Certified correlations of a spin-½ Heisenberg strip with three sites, one square and three pentagons per cell

Each cell n ∈ ℤ has spins aₙ, bₙ and cₙ of length ½ (ħ = 1), and

H = Σₙ [aₙ·cₙ + cₙ·bₙ₊₁ + 0.5 (aₙ·aₙ₊₁ + bₙ·bₙ₊₁) + bₙ·aₙ₊₁].

Bound the mean of O = aₙ·cₙ, averaged over n, in every ground state, and then other correlations.

Bounds, including those on probabilities, are rounded outwards (lower ones down, upper ones up). Widths and probabilities come from the printed bounds.

The spectrum of O runs from −0.75 to 0.25. A matrix-product state of bond dimension χ = 48 has energy at most U = −1.369 per cell. A ground state of H is a trial state for H + tΣₙO, so if that operator's energy is at least L(t), then t⟨O⟩ ≥ L(t) − U.

For t = −1, that operator is the sum of the translates of

K = c₁·b₂ + 0.5 a₂·a₃ + 0.5 b₁·b₂ + 0.2 b₁·a₂ + 0.8 b₂·a₃.

The cluster also holds c₂, which this operator leaves free but the sectors count. The sectors of K begin at −1.334 for total spin 0, −1.334 for 1, −0.856 for 2 and 0.75 for 3. So ⟨O⟩ ≤ (−1.334 + 1.369)/(−1) ≤ −0.035.

Averaged over translations, any state's density matrix on the consecutive sites a₁, b₁, c₁, a₂, b₂, c₂, a₃, b₃, c₃, a₄, b₄ (written a₁…b₄) has equal marginals on its first and last eight spins. Minimizing the energy over all such matrices, at round values of t picked with hindsight from the optimization below, gives:

t | L(t) | ⟨O⟩
−1 | −1.210 | ≤ −0.159
−0.5 | −1.216 | ≤ −0.306
−0.2 | −1.3313 | ≤ −0.188
0.5 | −1.664 | ≥ −0.590
1 | −1.938 | ≥ −0.569
2 | −2.579 | ≥ −0.605

With t optimized for each side, and shown rounded, the interval closes as follows. Each row rests on separate certificates, which are not printed. At infinite t, H drops out, which leaves a bound on O alone, such as an end of its spectrum. Widths are fractions of the operator's spectral range.

best cluster tried of each length, by L(0) | L(0) | best t (lower, upper) | ⟨O⟩ | width | time
a₁…b₂ | −1.781 | ∞, −1.66 | −0.75 to 0.176 | 93% | 0.04 s
b₁…a₃ | −1.654 | ∞, −0.686 | −0.75 to −0.139 | 61% | 0.05 s
a₁…a₃ | −1.526 | 1.52, −0.686 | −0.639 to −0.219 | 42% | 0.06 s
b₁…c₃ | −1.504 | 1.71, −0.53 | −0.604 to −0.234 | 37% | 0.1 s
a₁…c₃ | −1.434 | 0.976, −0.525 | −0.585 to −0.272 | 31% | 0.2 s
c₁…c₄ | −1.422 | 0.89, −0.449 | −0.573 to −0.295 | 28% | 0.6 s
a₁…b₄ | −1.420 | 0.93, −0.467 | −0.569 to −0.307 | 26% | 2 s

Without any U, a₁…b₄ allows −0.75 to 0.25; with U = −0.829 (χ = 1), −0.75 to 0.247; with U = −1.042 (χ = 2), −0.749 to 0.167; with U = −1.31 (χ = 4), −0.620 to −0.198; with U = −1.341 (χ = 8), −0.595 to −0.251.

The same method bounds other means. The last two columns, from the density matrix that gives L(0) and from the trial state, are uncertified.

operator | spectral range | proved on a₁…b₄ | width | at L(0) | trial state
aₙ·cₙ | 1 | −0.569 to −0.307 | 26% | −0.455 | −0.429
aₙ·aₙ₊₁ | 1 | −0.237 to 0.038 | 28% | −0.040 | −0.097
bₙ·aₙ₊₁ | 1 | −0.580 to −0.271 | 31% | −0.470 | −0.413
aₙ·bₙ | 1 | −0.087 to 0.127 | 21% | 0.030 | 0.033
bₙ·cₙ | 1 | −0.111 to 0.110 | 22% | 0.006 | 0.021
cₙ·cₙ₊₁ | 1 | −0.200 to 0.056 | 26% | −0.013 | −0.053
aₙ·bₙ₊₁ | 1 | 0.055 to 0.249 | 19% | 0.189 | 0.164
bₙ·cₙ₊₁ | 1 | 0.065 to 0.25 | 19% | 0.206 | 0.166
aₙ·cₙ₊₁ | 1 | −0.111 to 0.202 | 31% | 0.006 | 0.066

These averages over n have consequences. The spins aₙ and cₙ are entangled for at least some n, as −0.307 < −0.25, the limit for separable states, and form a singlet with mean probability 55.7 to 81.9%. The spins bₙ and aₙ₊₁ are entangled for at least some n, as −0.271 < −0.25, and form a singlet with mean probability 52.1 to 83.0%. The signs of ⟨aₙ·aₙ₊₁⟩, ⟨aₙ·bₙ⟩, ⟨bₙ·cₙ⟩, ⟨cₙ·cₙ₊₁⟩ and ⟨aₙ·cₙ₊₁⟩ stay open.